Levels of a harmonic trap with a Gaussian dimple, bounded by its classical partition function

In the continuum in three dimensions, H = −½∇² + V(r) (ħ = 1, unit mass), with V(r) = r²/2 − e^(−8r²). Bound the lowest level E for ℓ = 0, 1, 2, 3, 5, 6 and 10, from integrals of the Boltzmann factor e^(−tV). Errors, in brackets, are relative to the kinetic energy.

Bounds are rounded outwards (lower ones down, upper ones up). Errors come from the printed numbers, unless stated otherwise; those marked "under" are worst cases, rounded up.

Dividing out r^ℓ makes each of these levels a ground state in D = 3 + 2ℓ dimensions. There the classical partition function is Z = cJ/(0.5t)^(D/2), with J = ∫r^(D−1) e^(−tV) dr and c = 2^(1−D)/Γ(D/2). Golden–Thompson gives e^(−tE) ≤ Z for every t (Symanzik's bound). One can instead bound the kinetic energy by the density's entropy (log-Sobolev), and then use Gibbs' variational principle. That raises the bound to E ≥ (D ln(e/2) − ln Z)/t, which is exact for an oscillator. For comparison, Hardy's inequality gives E ≥ min[V + 0.125(D − 2)²/r²]. From above, ψ = e^(−tV/2) has the energy ⟨V⟩ + 0.125t²⟨V′²⟩, where V′ = r + 16r e^(−8r²). Integrals are enclosed in interval arithmetic, and errors are measured from the middle of a validated node count's interval.

For ℓ = 0, D = 3, c = 1/(2√π) and 1.4607 < E < 1.4608, with a kinetic energy near 0.778.
- Hardy's inequality gives the minimum of V + 0.125/r², at r ≈ 0.61, so E ≥ 0.471 (127%).
- Symanzik, at t = 2.4: J ≈ 0.40594 and ln Z ≈ −2.4405, so E ≥ 1.016 (57%).
- Log-Sobolev, at t = 1.9: J ≈ 0.527250, so tE is at least about 0.92056 + 1.82865, and E ≥ 1.446 (1.9%). Numerically, Gibbs' step causes 91% of the unrounded error.
- The trial state, at t = 1.5: ⟨V⟩ ≈ 0.9085 and ⟨V′²⟩ ≈ 2.47486, so E ≤ 1.605 (19%).

The log-Sobolev bound in the other sectors:
ℓ | c | t | J | ln Z | lower
1 | 1/(12√π) | 2 | 0.671632 | −3.45532 | 2.4947 (0.088%)
2 | 1/(120√π) | 2 | 1.6633941 | −4.8509965 | 3.499483 (0.0032%)
3 | 1/(1680√π) | 2 | 5.81649357 | −6.23821641 | 4.4999458 (0.00015%)
5 | 1/(665280√π) | 2 | 143.94282254 | −9.0109120715 | 6.499999362 (under 6×10⁻⁷%)
6 | 1/(17297280√π) | 2 | 935.62728446 | −10.3972075678 | 7.499999929 (under 3×10⁻⁷%)
10 | 1/(28158588057600√π) | 2 | 5949711.5421 | −15.9423851529 | 11.499999999 (under 2×10⁻⁷%)

The other two lower bounds, the trial state's upper bound, and the true level with its uncertified kinetic energy:
ℓ | Hardy | Symanzik | trial state | E between | ⟨T⟩
1 | 1.49 (80%) | 1.82 (54%) | 2.519 (1.9%) | 2.49580 and 2.49581 | 1.25
2 | 2.49 (58%) | 2.57 (53%) | 3.5014 (0.11%) | 3.4995397 and 3.4995398 | 1.75
3 | 3.49 (45%) | 3.31 (53%) | 4.50008 (0.0058%) | 4.49994906 and 4.49994908 | 2.25
5 | 5.49 (31%) | 4.78 (53%) | 6.49999991 (0.000016%) | 6.49999937 and 6.49999938 | 3.25
6 | 6.49 (27%) | 5.51 (53%) | 7.499999966 (under 2×10⁻⁶%) | 7.49999992 and 7.49999994 | 3.75
10 | 10.49 (18%) | 8.46 (53%) | 11.500000001 (under 2×10⁻⁷%) | 11.49999999 and 11.50000001 | 5.75

Hardy beats Symanzik for ℓ = 3, 5, 6 and 10, but never beats log-Sobolev here.

Where the rounded working above lands on a short decimal, the bound is taken one unit further out, to allow for the digits not shown.